A four-state model of the π population of C2 in 1,4-dihydropyrazine, bounded by hand

1,4-Dihydropyrazine, C₄H₆N₂, is the planar ring NH–CH–CH–NH–CH–CH, numbered 1 to 6 in that order. The ring atoms lie on a circle in the yz plane, with z pointing from its centre to N1 and numbers increasing from +z towards +y, and outside bonds are radial. Its bonds, and their symmetric copies, are N1–C2 = 1.41, C2–C3 = 1.35, N–H = 1.01 and C–H = 1.09 Å. Take the Coulomb Hamiltonian Ĥ of 8 π electrons (36 more are frozen) in 6 orbitals: π₁² π₂² π₃² π₄² of Hartree–Fock (RHF) in cc-pVDZ, and the 2 virtual π combinations closest to the STO-3G space. A is the π population of C2, the number of electrons in its atomic orbital, averaged over its D₂h images. Atomic orbitals are the valence STO-3G functions, projected on the active orbitals and Löwdin-orthogonalized.

Keep only the RHF determinant Φ and the normalized parts π₃ π₄ → π₅ π₆ of ĤΦ, π₂ → π₆ of AΦ and π₃² → π₅² of ĤΦ. In that order, rounding defines a finite model. With rows separated by semicolons, the energy above Φ's, in 0.01 Eh, is
H = [0, 11, 0, 8; 11, 95, 2, −8; 0, 2, 61, 0; 8, −8, 0, 78],
and A = 1.0786 + 0.01B, with
B = [0, 0, 13, 0; 0, 9, 0, 0; 13, 0, 17, 0; 0, 0, 0, 0].
Enclose ⟨B⟩ in the lowest eigenvector ψ of H, whose eigenvalue is E₀. Bounds are rounded outwards.

The bounds on s² and 2sΔ, and the second proof's energy U, are rounded up before they are used. Widths and the percentage come from the printed numbers.

Without its first row and column, H has Gershgorin discs that start at 95 − 2 − 8 = 85, 61 − 2 = 59 and 78 − 8 = 70. By interlacing, its second eigenvalue is at least β = 59. The discs of B give −13 ≤ B ≤ 30. A trial vector with mean energy U and variance σ² is within an angle of ψ whose sine s obeys s² ≤ σ²/(σ² + (β − U)²). If B has mean b and variance Δ² in it, splitting ψ along and across it gives b − 2sΔ − s²(b + 13) ≤ ⟨B⟩ ≤ b + 2sΔ + s²(30 − b).

Φ itself has U = b = 0, σ² = 11² + 8² = 185 and Δ² = 13² = 169. So s² ≤ 185/(185 + 59²) ≈ 0.0505, 2sΔ ≤ 5.85, and ⟨B⟩ lies in [−7, 8].

First-order perturbation theory gives (1, −11/95, 0/61, −8/78), and 20 times that rounds to v = (20, −2, 0, −2). Then v·v = 408, Hv = (−38, 46, −4, 20) and Bv = (0, −18, 260, 0), so U = −892/408 ≈ −2.18627, σ² = 3976/408 − U² ≈ 4.9653, b = 36/408 ≈ 0.088 and Δ² = 67924/408 − b² ≈ 166.5. So s² ≤ 4.9653/(4.9653 + 61.186²) ≈ 0.00133, 2sΔ ≤ 0.942, and ⟨B⟩ lies in [−0.9, 1.1].

Correcting each entry but the first by its residual over H_ii − U gives (20, −2 − 41.6/97.2, 4/63.2, −2 − 15.6/80.2), and 5 times that rounds to v = (100, −12, 0, −11). Then v·v = 10265, Hv = (−220, 48, −24, 38) and Bv = (0, −108, 1300, 0), so U = −22994/10265 ≈ −2.240039, σ² = 52724/10265 − U² ≈ 0.11851, b = 1296/10265 ≈ 0.126 and Δ² = 1701664/10265 − b² ≈ 165.8. So s² ≤ 0.11851/(0.11851 + 61.24²) ≈ 3.16×10⁻⁵, 2sΔ ≤ 0.145, and ⟨B⟩ lies in [−0.02, 0.28].

A second proof needs no gap. If H + λB − L is positive, its mean in ψ gives λ⟨B⟩ ≥ L − E₀ ≥ L − U, with U = −2.24 from the last v. Each L is just under the lowest eigenvalue of H + λB, found numerically, at the best of 12 round λ of each sign. For λ = 0.02 and L = −2.2382 that matrix is [2.2382, 11, 0.26, 8; 11, 97.4182, 2, −8; 0.26, 2, 63.5782, 0; 8, −8, 0, 80.2382]. Eliminating from the last row up, exactly but shown rounded, leaves [1.44057, 11.79763, 0.26; 11.79763, 96.62057, 2; 0.26, 2, 63.5782], then [1.43951, 11.78945; 11.78945, 96.55766], and finally 1.43951 − 11.78945²/96.55766 ≈ 5×10⁻⁵. All pivots are positive, so ⟨B⟩ ≥ (−2.2382 + 2.24)/0.02 = 0.09.

For λ = −0.02 and L = −2.2474 that matrix is [2.2474, 11, −0.26, 8; 11, 97.0674, 2, −8; −0.26, 2, 62.9074, 0; 8, −8, 0, 80.2474]. Eliminating from the last row up, exactly but shown rounded, leaves [1.44987, 11.79753, −0.26; 11.79753, 96.26987, 2; −0.26, 2, 62.9074], then [1.44879, 11.8058; 11.8058, 96.20628], and finally 1.44879 − 11.8058²/96.20628 ≈ 6×10⁻⁵. All pivots are positive, so ⟨B⟩ ≤ (−2.2474 + 2.24)/(−0.02) = 0.37.

The two intervals are about equally wide. Together they put ⟨B⟩ in [0.09, 0.28], and this model's ⟨A⟩ in [1.0795, 1.0814]. Diagonalization (uncertified) gives E₀ = −2.2417, a second eigenvalue of 60.9 against β = 59, and ⟨B⟩ = 0.229, of whose size the width is 83%. With all ¹Ag states of these orbitals, ⟨A⟩ would be 1.080; the bounds cover neither the truncation nor the rounding.